One biased qubit and two modes with transverse and rotating-wave coupling

With Pauli matrices X, Y, Z and untruncated oscillators a and b, in units of a's quantum,
H = 0.5X + a†a + 2b†b + 0.8X(a + a†) + [(0.5X − 0.5iY)b† + h.c.].
Bound the ground energy E from below, by sums of squares and by constraints on the ground state's moments.

Bounds are rounded outwards (lower ones down, upper ones up). Gaps and percentages come from the printed numbers, unless stated otherwise.

H is real. A Ritz state with up to 10 quanta gives E ≤ −1.31701881, which is S ≈ 0.817 below the uncoupled level at −0.500. Dropping the squares A†A with A = 0.8X + a and 2A†A with A = 0.25X − 0.25iY + b leaves −0.89 + 0.5X − 0.25Z, so E ≥ −1.4491, a gap of 0.16 S.

Any other squares A†A may be dropped too, if what remains acts on the qubit alone. Letting A combine a, a†, b, b† and qubit operators of the same symmetry gives −1.3620, closing 66% of that gap. Further terms in A, the best pair first, with the runners-up in brackets:
Zb and Zb†: −1.3274, 92% closed (in their place, the pair with Za would reach about −1.3296 and that with iYa −1.3327).
Xa and Xa†: −1.3207, 97% closed (in their place, the pair with Za would reach about −1.3250 and that with iYb −1.3255).
Za and Za†: −1.3190, 99% closed (in their place, the pair with iYa would reach about −1.3193 and that with Xb −1.3201).
iYa and iYa†: −1.31781, 99% closed (in their place, the pair with Xb would reach about −1.31795 and that with iYb −1.31876).

Pruned and rounded, such a certificate is H = R + Σ Qᵢⱼvᵢ†vⱼ, with Q positive semidefinite and given by its lower triangle:
v = (X, iY, Z, a, a†, b, b†, Zb, Zb†),
Q = [0.666; 0.006, 0.39; 0.032, 0.25, 0.239; 0.775, 0.013, −0.037, 0.987; 0.025, 0.013, 0.037, 0, 0.013; −0.021, −0.065, −0.058, −0.009, −0.009, 0.016; 0.021, 0.065, 0.058, 0.009, 0.009, −0.015, 0.016; −0.283, 0.475, −0.014, −0.002, −0.108, −0.006, 0.006, 1.954; 0.087, 0.025, 0.014, 0.108, 0.002, −0.006, 0.006, 0.015, 0.014].
Expanding reproduces H's terms with oscillators, for example:
Xa: 0.775 + 0.025 = 0.8
Xb: −0.021 + 0.021 + 0.475 + 0.025 = 0.5
iYb: 0.283 + 0.087 + 0.065 + 0.065 = 0.5
a†a: 0.987 + 0.013 = 1
b†b: 0.016 + 0.016 + 1.954 + 0.014 = 2
b: −0.014 + 0.014 = 0
iYa: −0.013 + 0.013 = 0
Za: −0.037 + 0.037 = 0
Zb: −0.058 + 0.058 = 0
ab: 0.009 − 0.009 = 0
What remains is R = −1.338, so E ≥ −1.338. This short version closes 84% of the first gap.

Allowing every A that is linear in the oscillators is the same as minimizing ⟨H⟩ over moments of degree 2 with all ⟨A†A⟩ ≥ 0, and gives −1.31763. An eigenstate also has ⟨[H, O]⟩ = 0, which that optimum violates. Of the most violated cases, these four gain most, with shares from unrounded bounds:
[H, Za] = −0.8iY − iYa − Za − 1.6i(Ya² + Ya†a) − Xab + Xb†a − i(Yab + Yb†a) has the mean −0.015. Imposed alone, it closes 5.3% of what is left.
[H, iYa] = −0.8Z − iYa − Za − 1.6(Za² + Za†a) − Zab − Zb†a has the mean −0.017. Imposed alone, it closes 2.1% of what is left.
[H, Xa] = −0.8 − Xa + Zab − Zb†a has the mean 0.0034. Imposed alone, it closes 1.6% of what is left.
[H, Xb] = −0.5 − 0.5Z − 2Xb + Zb² − Zb†b has the mean 0.0026. Imposed alone, it closes under 1% of what is left.
A ground state has ⟨O†[H, O]⟩ ≥ 0 as well, since O cannot lower its energy. The cases that limit the fourth moments are
O = a²: ⟨1.6Xa†²a + 2a†²a²⟩ ≤ 0.
O = ab: ⟨0.5Xa†b†a − 0.5iYa†b†a + 0.8Xa†b†b + 3a†b†ab⟩ ≤ 0.
O = b²: ⟨Xb†²b − iYb†²b + 4b†²b²⟩ ≤ 0.

In the table O runs over the products whose commutator fits the degree, and ⟨Oᵢ†[H, Oⱼ]⟩ is a positive matrix.
constraints | moments | lower bound | gap/S | time
degree 2: squares | 32 | −1.31763 | 7.5e-4 | 10 ms
and [H, O] | 32 | −1.31745 | 5.3e-4 | 10 ms
and O†[H, O] | 32 | −1.31745 | 5.3e-4 | 20 ms
degree 4: squares alone | 145 | −1.31763 | 7.5e-4 | 60 ms
and O†[H, O] for O = a², ab, b² | 145 | −1.317060 | 5.0e-5 | 60 ms
and [H, O] | 145 | −1.317038 | 2.3e-5 | 70 ms
and O†[H, O] | 145 | −1.31701883 | 2.4e-8 | 0.1 s
Squares of degree 4 alone gain nothing, as their quartic terms cannot cancel. The solver's residuals are bounded with the ground state's ‖aᵏψ‖ ≤ 0.8ᵏ and ‖bᵏψ‖ ≤ 0.5ᵏ, which follow from taking those powers for O. Maximizing ⟨H⟩ under the last row's constraints gives E ≤ −1.3170170 with no trial state.

With ⟨H⟩ held below the Ritz bound, the sixth row encloses these moments of the equal mixture of ground states:
moment | first row's optimum (uncertified) | proved
⟨X⟩ | −0.967 | [−0.9695, −0.9693]
⟨Xa⟩ | −0.766 | [−0.7658, −0.7656]
⟨Xb⟩ | −0.253 | [−0.2526, −0.2525]
⟨iYb⟩ | −0.107 | [−0.1061, −0.1059]
⟨a²⟩ | 0.613 | [0.6125, 0.6126]
⟨a†a⟩ | 0.605 | [0.6053, 0.6056]
⟨b†b⟩ | 0.073 | [0.0729, 0.0730]